Bound states of a network with nine attractive vertices and three leads

The wires are AB, CF, DG, DL, EH, GJ, HI of length 1; AJ, BC, CD, CE, FI, HK, JL of length 2. Half-infinite leads start at H, I and L. A continuous ψ has the energy ∫ψ′² + Σαψ(vertex)², with α = −2 at A, E, F, H, J, K and L; α = −1 at B and G; α = 0 at C, D and I. Count the levels λ = −κ² below the continuum, and bound them.

Bounds on λ and κ are rounded outwards (lower ones down, upper ones up), and for the supersolution κ coth κℓ is rounded down and κ/sinh κℓ up. Percentages and factors come from the printed bounds, and are rounded up.

For given vertex values, named after the vertices, the least energy is approached with ψ linear on the wires and nearly constant on the leads:

−A²/2 + B²/2 + 5C²/2 + 5D²/2 − E²/2 − F²/2 + G² + H²/2 + 3I²/2 − 3K²/2 − L²/2 − 2AB − AJ − BC − CD − CE − 2CF − 2DG − 2DL − 2EH − FI − 2GJ − 2HI − HK − JL
= −(3/2)(K + H/3)² − (1/2)(A + 2B + J)² + (5/2)(B − C/5 + 2J/5)² − (1/2)(E + C + 2H)² − (1/2)(F + 2C + I)² + (G − D − J)² + (8/3)(H + 3C/8 − 3I/8)² + (13/8)(I + 11C/13)² + (437/130)(C − 65D/437 + 26J/437)² + (623/437)(D − 424J/623 − 437L/623)² − (1959/1246)(J + 1471L/1959)² − (617/1959)L².

With six negative squares, there are exactly six negative levels.

Cutting every wire at its midpoint lowers all levels, and forcing ψ = 0 at a vertex's neighbours raises the lowest. Either way, each attractive vertex is left at the centre of a star, whose κ solves one equation.

vertex | cut star | pinned star
A, E, F | κ[tanh(κ/2) + tanh(κ)] = 2, κ ≤ 1.362 | κ[coth(κ) + coth(2κ)] = 2, κ ≥ 0.742
B | κ[tanh(κ/2) + tanh(κ)] = 1, κ ≤ 0.888 | unbound: Σ1/ℓ = 3/2 ≥ 1
G | κ[2 tanh(κ/2)] = 1, κ ≤ 1.044 | unbound: Σ1/ℓ = 2 ≥ 1
H | κ[1 + 2 tanh(κ/2) + tanh(κ)] = 2, κ ≤ 0.818 | unbound: Σ1/ℓ = 5/2 ≥ 2
J | κ[tanh(κ/2) + 2 tanh(κ)] = 2, κ ≤ 1.005 | unbound: Σ1/ℓ = 2 ≥ 2
K | κ[tanh(κ)] = 2, κ ≤ 2.066 | κ[coth(2κ)] = 2, κ ≥ 1.99
L | κ[1 + tanh(κ/2) + tanh(κ)] = 2, κ ≤ 0.926 | κ[1 + coth(κ) + coth(2κ)] = 2, κ ≥ 0.368

So −4.27 ≤ λ₁ ≤ −3.96.

For given vertex values, the least energy plus κ²∫ψ² is a quadratic form. Its matrix Q has the diagonal α + κ×(leads) + Σκ coth κℓ and the off-diagonals −κ/sinh κℓ. At κ = 2.01, (κ coth κℓ, κ/sinh κℓ) is (2.083, 0.549) for ℓ = 1; (2.011, 0.073) for ℓ = 2. Rounded down and applied to (1, 1, 1, 1, 1, 1, 1, 1, 1, 1, 20, 1), Q gives

A: 2.094×1 − 0.549×1 − 0.073×1 = 1.472
B: 3.094×1 − 0.549×1 − 0.073×1 = 2.472
C: 8.116×1 − 0.073×(1 + 1 + 1) − 0.549×1 = 7.348
D: 6.177×1 − 0.073×1 − 0.549×(1 + 1) = 5.006
E: 2.094×1 − 0.073×1 − 0.549×1 = 1.472
F: 2.094×1 − 0.549×1 − 0.073×1 = 1.472
G: 3.166×1 − 0.549×(1 + 1) = 2.068
H: 6.187×1 − 0.549×(1 + 1) − 0.073×20 = 3.629
I: 6.104×1 − 0.073×1 − 0.549×1 = 5.482
J: 4.105×1 − 0.073×(1 + 1) − 0.549×1 = 3.41
K: 0.011×20 − 0.073×1 = 0.147
L: 4.104×1 − 0.549×1 − 0.073×1 = 3.482

Such a positive vector with no negative row (a supersolution) makes Q positive semidefinite, so λ₁ ≥ −4.0401. In general Q has one negative pivot for each level below −κ². Take the pivots from A to L.

At κ = 2 they are 2.08, 2.93, 8.08, 6.15, 2.08, 2.04, 3.10, 6.00, 6.02, 3.98, 0.00044, 4.02, and at 1.999 the negative one is K's −0.00056, so −4.0000 ≤ λ₁ ≤ −3.9960.
At κ = 1.105 they are 0.509, 0.182, 4.44, 3.87, 0.496, 0.352, 1.58, 1.61, 2.97, 0.118, −0.914, 0.400, and at 1.104 the negative ones are K's −0.92 and L's −0.49, so −1.2211 ≤ λ₂ ≤ −1.2188.
At κ = 0.996 they are 0.344, −0.763, 4.51, 3.64, 0.327, 0.174, 1.42, 0.327, −0.601, 1.36, 0.065, 0.988, and at 0.995 the negative ones are B's −0.77, I's −0.84 and K's −0.17, so −0.9921 ≤ λ₃ ≤ −0.9900.
At κ = 0.878 they are 0.177, −3.23, 4.07, 3.40, 0.152, −0.046, 1.27, 0.539, −0.621, 0.870, 0.139, 0.357, and at 0.877 the negative ones are B's −3.3, F's −0.048, I's −1.7 and K's −0.44, so −0.7709 ≤ λ₄ ≤ −0.7691.
At κ = 0.812 they are 0.088, −8.04, 3.86, 3.27, 0.059, −0.226, 1.18, −5.27, 3.53, 0.451, −1.10, 0.0063, and at 0.811 the negative ones are B's −8.2, F's −0.23, H's −5.4, K's −1.1 and L's −0.0029, so −0.6594 ≤ λ₅ ≤ −0.6577.
At κ = 0.218 they are −0.453, 2.72, 2.52, 2.47, −0.549, −0.787, 0.641, 2.73, 1.52, −1.34, −1.59, 0.00094, and at 0.217 the negative ones are A's −0.45, E's −0.55, F's −0.79, J's −1.3, K's −1.6 and L's −0.00098, so −0.04753 ≤ λ₆ ≤ −0.04708.

Against those upper bounds, κ² of the deepest cut stars overstates the binding energies by at most 6.9%, 53%, 88%, a factor of 2.5, 66% and a factor of 22, and the supersolution, with κ set just above the numerical ground state's, overstates the first by at most 1.2%.